Temple and Schur bounds for Fe₂Mo as a sulfide-bridged linear trimer

Site 1 is Mo³⁺ (s = 3/2); site 2 is Fe²⁺ (s = 2); site 3 is Fe³⁺ (s = 5/2). H = Σ J Sᵢ·Sⱼ over 3 bonds (model values, cm⁻¹):
J = 270 on 1–3
J = 200 on 2–3
J = 110 on 1–2
Bound E(S), the lowest energy of total spin S, and find the ground state's spin.

Bounds are rounded outwards (lower ones down, upper ones up), and the terms of Schur's sum are rounded up. Errors and differences come from the printed numbers.

With S(…) summing spins, H is H₀ = 110 S₁·S₂ + 200 S(1,2)·S₃ plus V = 70 S₁·S₃. If S(1,2) has spin a, H₀ has Kambe's levels ε = −45 a(a+1) + 100 S(S+1) − 1411.25. Also 70 S₁·S₃ ≥ −70×(3/2)×(5/2 + 1) = −367.5.

By Weyl, a sector's nth level is at least its nth ε − 367.5; ρ is this bound for n = 2. Its first Kambe state has ⟨H⟩ = η ≥ E, where each bond of V adds J × projection factors × the dot product of the groups it joins. V's squared elements w to other states follow from 6j symbols, and only nonzero ones are listed. Temple gives E ≥ η − Σw/(ρ − η) if η < ρ. The Schur complement gives E ≥ L if L < ρ and Σ w/(ε − 367.5 − L) ≤ η − L.

S = 1, 3 multiplets: a = 7/2 at ε = −1920, 5/2 at −1605, 3/2 at −1380.
  η = −1920 + 70×(3/7)×(−45/4) = −2257.5, and ρ = −1972.5.
  To a = 5/2 at −1605: w = 70²×40/49 = 4000
  Temple: E ≥ −2257.5 − 4000/285 ≥ −2271.54.
  Schur: L = −2270.91 works, as 4000/298.41 ≤ 13.405 ≤ 13.41.

S = 0, 1 multiplet: a = 5/2 at ε = −1805.
  η = −1805 + 70×(13/35)×(−35/4) = −2032.5, which is E.

Diagonalization certifies −2266.427 ≤ E(1) ≤ −2266.426. Errors from that upper end, relative to η − E ≈ −2257.5 + 2266.426 = 8.926, with Schur and Ritz keeping the lowest Kambe states exactly:
  Weyl: ≥ −2287.5 (236%)
  Temple: ≥ −2271.54 (57%)
  1 state: ≥ −2270.91 (50%), ≤ −2257.5 (100%)
  2 states: ≥ −2266.56 (1.5%), ≤ −2266.20 (2.5%)
Second-order perturbation theory, −2257.5 − 4000/315 ≈ −2270.20, is too low by 42% of η − E.

For other spins Weyl gives E(2) ≥ −1887.5 from a = 7/2, E(3) ≥ −1287.5 from a = 7/2, E(4) ≥ −487.5 from a = 7/2, and no less for the rest. So S = 1 is lowest, by between −2032.5 + 2266.426 = 233.926 and −2032.5 + 2266.427 = 233.927 cm⁻¹.